35 particles with the Coulomb repulsion 1/r in a periodic 2D cell

35 identical classical particles lie in a periodic cell of area 35, which is a 1 : √3 rectangle. They and their images interact by v(r) = 1/r, in a uniform neutralizing background. Enclose e₀, the least value of the energy per particle e.

Bounds, including those on the frustration, are rounded outwards (lower ones down, upper ones up) after allowing for numerical error, which can move even a round value. Gaps come from the printed bounds.

The edges are 4.495, 7.786, and the wave exp(2πik·x) with indices (n₁ n₂) has k² = q/60.622, where q = 3n₁² + n₂². Take Ewald's split v = s + w with s = erfc(√π r)/r, and let a hat denote the Fourier transform. Then e = b + ½ Σ s(r) + ½ Σ m ŵ(k). The first sum is over a particle's partners and images, averaged over particles, and the second over k ≠ 0, with m = |Σ exp(2πik·x)|²/1225. The constant is b = [−ŝ(0) − w(0)]/2 = −2. Both sums are nonnegative, so e₀ ≥ −2.0001.

A Bravais lattice fits if its reciprocal basis has integer indices with determinant ±35. The best found are:
basis | q | first three r (partners) | ½ Σ s | ½ Σ m ŵ | e, at most
(2 −7) (5 0) | 61, 75 | 1.003 (2), 1.112 (2), 1.12 (2) | 0.02113 | 0.02113 | −1.9577
(4 −3) (1 8) | 57, 67 | 0.97 (2), 1.051 (2), 1.284 (2) | 0.024603 | 0.024603 | −1.9507
(1 7) (5 0) | 52, 75 | 0.926 (2), 1.112 (2), 1.265 (2) | 0.0279 | 0.0279 | −1.9442
(3 −5) (4 5) | 52, 73 | 0.926 (2), 1.097 (2), 1.303 (2) | 0.0282 | 0.0282 | −1.9436
None of 304 numerical descents beats the first.

Following Delsarte and Yudin, move a function g(x) = Σ g_k cos(2πk·x)/35 from the first sum to the second. Both stay nonnegative if g lies below s summed over images and g_k ≥ −ŵ(k), and the bound rises by [g₀ − g(0)]/2. Linear programs find g, and Taylor bounds on boxes prove the inequality. Gaps are relative to the 0.0423 between b and the upper bound. Unused waves have g_k = 0, so their ½ Σ m ŵ is dropped, which is listed for the best trial on the same scale. The relaxed (dual) optimum can give an unused wave an impossible m ≤ −0.002, and the first with k² < 5.5 is named.
q up to | waves | lower bound | gap | dropped | violated | seconds
19 | 36 | −1.9971 | 93% | 50% | m(2 3) = −0.82 | 0.3
39 | 74 | −1.9840 | 62% | 50% | m(3 4) = −0.71 | 0.4
67 | 124 | −1.9760 | 43% | 22% | m(1 9) = −0.0051 | 0.9
133 | 246 | −1.9601 | 5.7% | under 0.1% | m(5 8) = −0.073 | 1.1
201 | 372 | −1.9595 | 4.3% | under 0.1% | m(8 4) = −0.11 | 1.8
304 | 558 | −1.9595 | 4.3% | under 0.1% | m(10 3) = −0.068 | 2.8
So −1.9595 ≤ e₀ ≤ −1.9577.

Some waves of the best certificate, with m averaged over those related by symmetry (uncertified; 0 means zero within the solvers' tolerance):
indices | number | q | k | ŵ | ŵ + g_k | m, relaxed | m, trial
(0 1) | 2 | 1 | 0.128 | 5.82 | 5.85 | 0 | 0
(1 0) | 2 | 3 | 0.222 | 2.59 | 2.62 | 0 | 0
(0 2) | 2 | 4 | 0.257 | 2.02 | 2.04 | 0 | 0
(1 7) | 4 | 52 | 0.926 | 0.0219 | 0.00587 | 0 | 0
(3 5) | 4 | 52 | 0.926 | 0.0219 | 0.00502 | 0 | 0
(4 2) | 4 | 52 | 0.926 | 0.0219 | 0.0040 | 0 | 0
(4 3) | 4 | 57 | 0.970 | 0.0155 | 0.0013 | 0 | 0
(2 7) | 4 | 61 | 1.003 | 0.0119 | 0 | 0.046 | 0.50
(3 6) | 4 | 63 | 1.019 | 0.0104 | 0 | 0.12 | 0
(0 8) | 2 | 64 | 1.027 | 0.00974 | 0 | 0.047 | 0
(4 4) | 4 | 64 | 1.027 | 0.00974 | 0 | 0.26 | 0
(1 8) | 4 | 67 | 1.051 | 0.00800 | 0 | 0.22 | 0
(4 5) | 4 | 73 | 1.097 | 0.00542 | 0 | 0.28 | 0
(5 0) | 2 | 75 | 1.112 | 0.00477 | 0 | 0.022 | 1
(2 8) | 4 | 76 | 1.120 | 0.00447 | 0 | 0.11 | 0
(3 7) | 4 | 76 | 1.120 | 0.00447 | 0 | 0.060 | 0.50
(5 1) | 4 | 76 | 1.120 | 0.00447 | 0 | 0.20 | 0
(5 2) | 4 | 79 | 1.142 | 0.00369 | 0 | 0.064 | 0
(0 9) | 2 | 81 | 1.156 | 0.00325 | 0 | 0.24 | 0
(1 9) | 4 | 84 | 1.177 | 0.00269 | 0.00075 | 0 | 0
(1 14) | 4 | 199 | 1.812 | 3.08×10⁻⁶ | 9.8×10⁻⁵ | 0 | 0.50
Over all waves, and from unrounded values, the trial's ½ Σ (ŵ + g_k) m is 13% of the gap, with 6% from (1 14), and its pairs' s − g is the rest.

The infinite triangular crystal has e = −1.96052. This cell provably frustrates it, by between 0.0010 and 0.0029 per particle.